Lower bounds from smaller clusters, for a biexciton with hole masses 5 and 1 and electron masses 2 and 1.5 in a plane

Four point charges move in a continuous plane, with H = Σ pᵢ²/2mᵢ + Σᵢ<ⱼ qᵢqⱼ/rᵢⱼ and ħ = 1. Particles 1 to 4 have charges +1, −1, −1, +1 and masses 5, 2, 1.5, 1. E is the bottom of the spectrum, at zero total momentum. Labels such as 12 name groups of particles. Bound E by splitting H.

Bounds are rounded outwards (lower ones down, upper ones up). Gaps, and percentages of them, come from the printed numbers.

If H is split into pieces, E is at least the sum of their ground energies. An attraction −g/r with kinetic energy νk²/2, where the momentum k is conjugate to the separation, has the ground energy −2g²/ν. An isolated pair has ν = 1/mᵢ + 1/mⱼ:
attracting pairs | g | ν | energy alone
12 | 1 | 0.7 | −20/7
13 | 1 | 13/15 | −30/13
24 | 1 | 1.5 | −4/3
34 | 1 | 5/3 | −1.2

Drop the repulsions (14, 23) and divide each particle's kinetic energy equally among its attractions. Rounded down, the pairs get ν₁₂ = 0.35; ν₁₃ = 13/30; ν₂₄ = 0.75; ν₃₄ = 5/6, so E ≥ −2[1/0.35 + 1/(13/30) + 1/0.75 + 1/(5/6)] ≥ −15.397. Better, particle 1 gives 0.61 to 12 and 0.39 to 13; 2 gives 0.94 to 12 and 0.06 to 24; 3 gives 0.77 to 13 and 0.23 to 34; 4 gives 0.56 to 24 and 0.44 to 34. Then ν₁₂ = 0.592; ν₁₃ = 0.5913; ν₂₄ = 0.59; ν₃₄ = 0.5933, and E ≥ −2[1/0.592 + 1/0.5913 + 1/0.59 + 1/0.5933] ≥ −13.522.

At zero total momentum p₁ can be eliminated, and any combination Σcₙpₙ with cⱼ − cᵢ = 1 (and c₁ = 0) is conjugate to the separation of i and j. A semidefinite program picks
k₁₂ = p₂ + 0.222p₃ + 0.439p₄, ν₁₂ = 0.617
k₁₃ = 0.166p₂ + p₃ + 0.377p₄, ν₁₃ = 0.714
k₂₄ = −0.242p₂ + 0.122p₃ + 0.758p₄, ν₂₄ = 0.939
k₃₄ = 0.086p₂ − 0.331p₃ + 0.669p₄, ν₃₄ = 0.98
To three decimals, Σνk² is 0.699p₂² + 0.866p₃² + 1.199p₄² + 0.4p₂·p₃ + 0.399p₂·p₄ + 0.398p₃·p₄, and twice the kinetic energy is 0.7p₂² + 0.867p₃² + 1.2p₄² + 0.4p₂·p₃ + 0.4p₂·p₄ + 0.4p₃·p₄. Unrounded, the latter minus the former is positive semidefinite. So E ≥ −2[1/0.617 + 1/0.714 + 1/0.939 + 1/0.98] ≥ −10.214.

A triple can also keep part of a repulsion. Each takes a positive part of the kinetic form, which fixes its three ν (rounded here, with their shares of the isolated values; the rest of each is spent in triples that lack that pair). Its energy is at least inf (hφ)/φ for its Hamiltonian h and any φ > 0 (Barta). Here log φ is a polynomial of 255 terms in compactified distances, and Bernstein expansions verify the infimum. With optimized shares:
123: potential −0.62/r₁₂ − 0.72/r₁₃ + 0.8/r₂₃, with ν₁₂ = 0.4045 (58%), ν₁₃ = 0.5372 (62%), ν₂₃ = 0.3507 (30%). Its pair 13 alone would have −1.930, and the triple is above −1.9977.
124: potential −0.38/r₁₂ − 0.76/r₂₄ + 0.6/r₁₄, with ν₁₂ = 0.2836 (41%), ν₂₄ = 0.8719 (58%), ν₁₄ = 0.2659 (22%). Its pair 24 alone would have −1.325, and the triple is above −1.3480.
134: potential −0.28/r₁₃ − 0.69/r₃₄ + 0.4/r₁₄, with ν₁₃ = 0.2915 (34%), ν₃₄ = 0.9412 (56%), ν₁₄ = 0.2418 (20%). Its pair 34 alone would have −1.012, and the triple is above −1.0313.
234: potential −0.24/r₂₄ − 0.31/r₃₄ + 0.2/r₂₃, with ν₂₄ = 0.3842 (26%), ν₃₄ = 0.4836 (29%), ν₂₃ = 0.0367 (3.1%). Its pair 34 alone would have −0.3974, and the triple is above −0.5647, by a smaller φ of 71 terms.
So E ≥ −1.9977 − 1.3480 − 1.0313 − 0.5647 ≥ −4.942.

From above, 200 correlated Gaussians give E ≤ −4.263, in ball arithmetic. Relative to that energy:
pieces | E ≥ | gap | seconds
pairs, equal shares | −15.397 | 261% | –
pairs, tuned shares | −13.522 | 217% | –
pairs, mixed momenta | −10.214 | 140% | 0.04
triples | −4.942 | 16% | 310
Thus −4.942 ≤ E ≤ −4.263, from the row for triples. Triples close 89% of the gap that pairs leave.

The rest is uncertified. The triples' own trial energies add up to −4.830, so up to about 16% of their gap comes from bounding them, and the rest from the splitting. With the repulsions dropped, the best triples would give about −9.85. In the Gaussian state the repulsion is 1.47 (14) and 1.62 (23), or 52% of the pairs' gap of 5.951. Each triple's mean in that state exceeds its bound. The last column is the loss, relative to |E|, of the best splitting without that triple and its copies.
triple | mean | excess, over all copies | loss without it
123 | −1.8339 | 0.1638 | 24%
124 | −1.1560 | 0.1920 | 15%
134 | −0.8684 | 0.1629 | 9.0%
234 | −0.4054 | 0.1593 | 5.3%

The relaxations' optimal ⟨1/r⟩, beside the Gaussian state's:
pairs | coupling | pairs' optimum | triples' optimum | Gaussians
12 | −1 | 6.48 | 4.4 | 4.77
13 | −1 | 5.60 | 3.2 | 2.76
14 | +1 | dropped | 1.3 | 1.47
23 | +1 | dropped | 1.3 | 1.62
24 | −1 | 4.26 | 2.4 | 1.88
34 | −1 | 4.08 | 2.4 | 2.20